H₅⁴⁺ as a square pyramid: a lower bound from the local energy, built term by term

An electron moves around these fixed nuclei, with positions (x, y, z) in bohr:
  1: charge 1 at (0, 0, 0.56)
  2: charge 1 at (0.71, 0, −0.14)
  3: charge 1 at (0, 0.71, −0.14)
  4: charge 1 at (−0.71, 0, −0.14)
  5: charge 1 at (0, −0.71, −0.14)
E is the ground-state energy. In atomic units, without the constant repulsion between the nuclei, H = −∇²/2 + V, where V is the sum over the nuclei of −(charge)/(distance from the nucleus). Write Δ for ∇².
A variational calculation with many Gaussians gives E ≈ −4.6116 (computed). The task is to prove a lower bound without a basis set.

Terms that are alike share a coefficient, and are written as sums:
  Σ is over all the nuclei
  Σ_A is over nucleus 1
  Σ_B is over nuclei 2, 3, 4 and 5
  Σ_K is over the pairs (1, 2), (1, 3), (1, 4) and (1, 5), 1.0 apart
  Σ_M is over the pairs (2, 4) and (3, 5), 1.4 apart
  Σ_T is over the triples (1, 2, 3), (1, 2, 5), (1, 3, 4) and (1, 4, 5)
  Σ_U is over the triples (1, 2, 4) and (1, 3, 5)
Inside a sum, a, b and d are the electron's distances from the first, second and third nucleus. So |∇a| = 1 and Δa = 2/a, and c = ∇a·∇b is the cosine of the angle between the directions to the two nuclei. Also r² = x² + y² + z².

The local energy of φ = exp(−S) is
  W = Hφ/φ = V + ΔS/2 − |∇S|²/2.
For any state ψ, integration by parts gives ⟨ψ|H − W|ψ⟩ = ∫|∇ψ − ψ∇φ/φ|²/2 ≥ 0, so E ≥ inf W (Barta's inequality). Here S must be finite inside the region. It may have cusps, but no kink across a surface, which would add a delta function to W. W is concave in the coefficients of S, so optimizing them is a convex problem with one constraint for each configuration, and only a few constraints are active. Adding a multiple of f to S changes W at the rate Δf/2 − ∇S·∇f. It can raise the best bound by at most its coefficient times the sum of these rates, weighted by the active constraints' Lagrange multipliers. Limits are for ε → 0⁺. Where W diverges, the constraint is that its leading coefficient is not negative, and the rates are those of that coefficient. The rates use the printed coefficients. Multipliers and optimized values are only computed. The multipliers add up to 1, apart from those where W diverges, and negligible ones are left out. “Proved” means that W ≥ the bound was verified for all configurations by interval arithmetic on boxes, with 1/r as a coordinate far away, and with each pole bounded through its coefficient. Proved bounds are rounded down, and the gaps and their percentages come from the bounds and E as printed.

Start with S = α Σ_A(a) + β Σ_B(a), a product of orbitals on all the nuclei. W's poles at the nuclei must not be negative, so α ≥ 1 and β ≥ 1. But far away all the ∇a are parallel, so |∇S|² tends to at least 25, and the best bound is only −25/2. S needs each cusp only near its own nucleus.

Each new term comes from a scan of simple ones, with additive constants sized from the variational calculation. Every candidate in turn is added, with all the coefficients roughly optimized, and one is picked by how close its bound comes to the computed E, with a penalty for a long formula. The other candidates shown are sampled afterwards, favouring those that gain, but leaving out any that beat it or nearly tie. Pairs of the candidates shown are tried too, though some may be skipped. A pair is kept only if it looks clearly better than those tried that include the term picked and have no tiny coefficient. The search also tries dropping a term that it added earlier, or changing any additive constant in it. These tries are reported only when they are adopted.

Round 1. About 170 candidates are tried for a term γf, including these:
  f = Σ_K(ab/(a + b)), Δf = Σ_K(2a/(b(a + b)) + 2b/(a(a + b)) + 2c/(a + b) − 2a(2 + c)/(a + b)² − 2b(2 + c)/(a + b)² + 4ab(1 + c)/(a + b)³).
  f = Σ_K(1/(2 + ab)), Δf = Σ_K(−2a/(b(2 + ab)²) − 2b/(a(2 + ab)²) − 2c/(2 + ab)² + 2a²/(2 + ab)³ + 2b²/(2 + ab)³ + 4abc/(2 + ab)³).
  f = Σ_K(1/(a + b)), Δf = Σ_K(−2/(a(a + b)²) − 2/(b(a + b)²) + 4(1 + c)/(a + b)³).
  f = ln(Σ(exp(−2a))), for which, with m for the sum, ∇m = Σ((−2 exp(−2a))∇a), Δm = Σ((4 − 4/a) exp(−2a)) and Δf = Δm/m − |∇m|²/m².
With all the coefficients optimized again:
  f | best γ | bound
  Σ_K(ab/(a + b)) | 0.91 | −5.49
  Σ_K(1/(2 + ab)) | −3.3 | −5.81
  Σ_K(1/(a + b)) | −0.12 | −8.84
  ln(Σ(exp(−2a))) | −0.55 | −4.75
Keep ln(Σ(exp(−2a))), so that S = α Σ_A(a) + β Σ_B(a) + γ ln(Σ(exp(−2a))).
With γ = −0.55, β = 0.28 and α = 0.35, E ≥ −4.75 is proved, which leaves a gap of 0.14 to the computed E.
At the optimum, the active constraints are:
  (1) (0.43, 0.43, 0.32), 0.65 from nucleus 1: multiplier 0.6
  (2) (0.55, 0.55, −0.12), 0.57 from nuclei 2 and 3: multiplier 0.29
  (3) (0, 0.88, −0.18), 0.17 from nucleus 3: multiplier 0.11

Round 2. About 140 candidates are tried for a term δf, including these:
  f = Σ_T(1/(a + b + d)).
  f = ln(Σ(1/(3 + a²))), for which, with m for the sum, ∇m = Σ((−2a/(3 + a²)²)∇a), Δm = Σ(8a²/(3 + a²)³ − 6/(3 + a²)²) and Δf = Δm/m − |∇m|²/m².
  f = ln(Σ(a)), for which, with m for the sum, ∇m = Σ((1)∇a), Δm = Σ(2/a) and Δf = Δm/m − |∇m|²/m².
  f = Σ_K(1/(a² + b²)), Δf = Σ_K(−12/(a² + b²)² + 8a²/(a² + b²)³ + 8b²/(a² + b²)³ + 16abc/(a² + b²)³).
  f = Σ_K(ln(2 + ab)), Δf = Σ_K(2a/(b(2 + ab)) + 2b/(a(2 + ab)) + 2c/(2 + ab) − a²/(2 + ab)² − b²/(2 + ab)² − 2abc/(2 + ab)²).
  f = Σ_T(abd/(a + b + d)²).
  f = Σ_M(ln(a² + b²)), Δf = Σ_M(12/(a² + b²) − 4a²/(a² + b²)² − 4b²/(a² + b²)² − 8abc/(a² + b²)²).
With all the coefficients optimized again:
  f | rates at (1), (2), (3) | weighted sum | best δ | bound
  Σ_T(1/(a + b + d)) | 0.58, 0.90, 1.4 | 0.76 | 0.070 | −4.703
  ln(Σ(1/(3 + a²))) | −0.14, −0.053, 0.24 | −0.073 | −0.98 | −4.690
  ln(Σ(a)) | −0.17, −0.33, −0.61 | −0.26 | −0.20 | −4.702
  Σ_K(1/(a² + b²)) | 2.4, 5.0, 6.2 | 3.6 | 0.0040 | −4.734
  Σ_K(ln(2 + ab)) | 0.61, −0.40, −0.60 | 0.18 | 0.14 | −4.733
  Σ_T(abd/(a + b + d)²) | −0.20, −0.15, 0.68 | −0.089 | −0.072 | −4.742
  Σ_M(ln(a² + b²)) | −0.99, −1.3, −3.5 | −1.4 | −0.016 | −4.733
Keep ln(Σ(1/(3 + a²))), so that S = α Σ_A(a) + β Σ_B(a) + γ ln(Σ(exp(−2a))) + δ ln(Σ(1/(3 + a²))).
With δ = −1, γ = −0.605, β = 0.174 and α = 0.23, E ≥ −4.692 is proved, which leaves a gap of 0.080.

Round 3. About 130 candidates are tried for a term ηf, including these:
  f = 1/Σ(1/(0.3 + a)), for which, with m for the sum, ∇m = Σ((−1/(0.3 + a)²)∇a), Δm = Σ(2/(0.3 + a)³ − 2/(a(0.3 + a)²)) and Δf = 2|∇m|²/m³ − Δm/m².
  f = ln(Σ(a)).
  f = Σ_M(ab/(2 + a + b)), Δf = Σ_M(2a/(b(2 + a + b)) + 2b/(a(2 + a + b)) + 2c/(2 + a + b) − 2a(2 + c)/(2 + a + b)² − 2b(2 + c)/(2 + a + b)² + 4ab(1 + c)/(2 + a + b)³).
  f = Σ_M((a − b)²), Δf = Σ_M(12 − 4a/b − 4b/a − 4c).
  f = Σ_K(1/(a + b)).
With all the coefficients optimized again:
  f | best η | bound
  1/Σ(1/(0.3 + a)) | 0.63 | −4.670
  ln(Σ(a)) | −0.094 | −4.675
  Σ_M(ab/(2 + a + b)) | 0.048 | −4.685
  Σ_M((a − b)²) | −0.0027 | −4.689
  Σ_K(1/(a + b)) | 0.0098 | −4.686
Keep 1/Σ(1/(0.3 + a)), so that S = α Σ_A(a) + β Σ_B(a) + γ ln(Σ(exp(−2a))) + δ ln(Σ(1/(3 + a²))) + η/Σ(1/(0.3 + a)).
With η = 0.6, δ = −1.2, γ = −0.528, β = 0.16 and α = 0.216, E ≥ −4.672 is proved, which leaves a gap of 0.060.
At the optimum, the active constraints are:
  (1) (0.3, 0.3, 0.26), 0.52 from nucleus 1: multiplier 0.48
  (2) (0, 0, −1.2), 1.3 from nuclei 2, 3, 4 and 5: multiplier 0.23
  (3) (0.91, 0, −0.19), 0.21 from nucleus 2: multiplier 0.19
  (4) (0.46, 0.46, −0.13), 0.52 from nuclei 2 and 3: multiplier 0.1

Round 4. About 130 candidates are tried for a term ζf, including these:
  f = Σ_M((a − b)⁴), Δf = Σ_M(8(a − b)³/a − 8(a − b)³/b + 24(1 − c)(a − b)²).
  f = ln(Σ(1/(0.3 + a)⁴)), for which, with m for the sum, ∇m = Σ((−4/(0.3 + a)⁵)∇a), Δm = Σ(20/(0.3 + a)⁶ − 8/(a(0.3 + a)⁵)) and Δf = Δm/m − |∇m|²/m².
  f = Σ_U(ln(a + b + d)).
  f = ln(Σ(1/(0.3 + a²))), for which, with m for the sum, ∇m = Σ((−2a/(0.3 + a²)²)∇a), Δm = Σ(8a²/(0.3 + a²)³ − 6/(0.3 + a²)²) and Δf = Δm/m − |∇m|²/m².
With all the coefficients optimized again:
  f | rates at (1), (2), (3), (4) | weighted sum | best ζ | bound
  Σ_M((a − b)⁴) | 5.5, 0, −47, 8.2 | −5.5 | no gain (meaning under about 1% of what is left to gain)
  ln(Σ(1/(0.3 + a)⁴)) | 5.2, 4.6, −10, 6.0 | 2.3 | 0.015 | −4.647
  Σ_U(ln(a + b + d)) | 1.73, −2.25, −1.79, 0.0705 | −0.020 | no gain
  ln(Σ(1/(0.3 + a²))) | −0.42, 2.1, −2.0, −0.39 | −0.14 | −0.062 | −4.663
Keep ln(Σ(1/(0.3 + a)⁴)), so that S = α Σ_A(a) + β Σ_B(a) + γ ln(Σ(exp(−2a))) + δ ln(Σ(1/(3 + a²))) + η/Σ(1/(0.3 + a)) + ζ ln(Σ(1/(0.3 + a)⁴)).
With ζ = 0.015, η = 1.4, δ = −0.9, γ = −0.503, β = 0.1703 and α = 0.239, E ≥ −4.648 is proved, which leaves a gap of 0.036.
At the optimum, the active constraints are:
  (1) (0, 0, −0.9), 1.0 from nuclei 2, 3, 4 and 5: multiplier 0.42
  (2) (0.16, 0.17, 0.38), 0.29 from nucleus 1: multiplier 0.25
  (3) (0, 0.94, −0.21), 0.24 from nucleus 3: multiplier 0.22
  (4) (0, 0, −0.1), 0.66 from nucleus 1: multiplier 0.11

Round 5. Try other constants in the term ln(Σ(1/(3 + a²))), written as ln(Σ(1/(k + a²))):
  k = 0.5: −4.677
  k = 10: −4.640
  k = 20: −4.647
Keep k = 10, so that S = α Σ_A(a) + β Σ_B(a) + γ ln(Σ(exp(−2a))) + δ ln(Σ(1/(10 + a²))) + η/Σ(1/(0.3 + a)) + ζ ln(Σ(1/(0.3 + a)⁴)).
With ζ = 0.0235, η = 1.3, δ = −1.5, γ = −0.5492, β = 0.193 and α = 0.269, E ≥ −4.641 is proved, which leaves a gap of 0.029.

So far, S = 0.269 Σ_A(a) + 0.193 Σ_B(a) − 0.5492 ln(Σ(exp(−2a))) − 1.5 ln(Σ(1/(10 + a²))) + 1.3/Σ(1/(0.3 + a)) + 0.0235 ln(Σ(1/(0.3 + a)⁴))
gives E ≥ −4.641. The gap is 0.64% of the binding energy, −E.

The search went further. Those steps are left out, as each gained little or was not proved, but they did lead to a better bound. The best one proved is E ≥ −4.639, which leaves a gap of 0.027, and comes from
  S = 0.255 Σ_A(a) + 0.155 Σ_B(a) − 0.53 ln(Σ(exp(−2a))) − 1.87 ln(Σ(1/(10 + a²))) + 1.4/Σ(1/(0.3 + a)) + 0.02 ln(Σ(1/(0.3 + a)⁴)) + 0.02 Σ_B(ln(0.5 + a²)).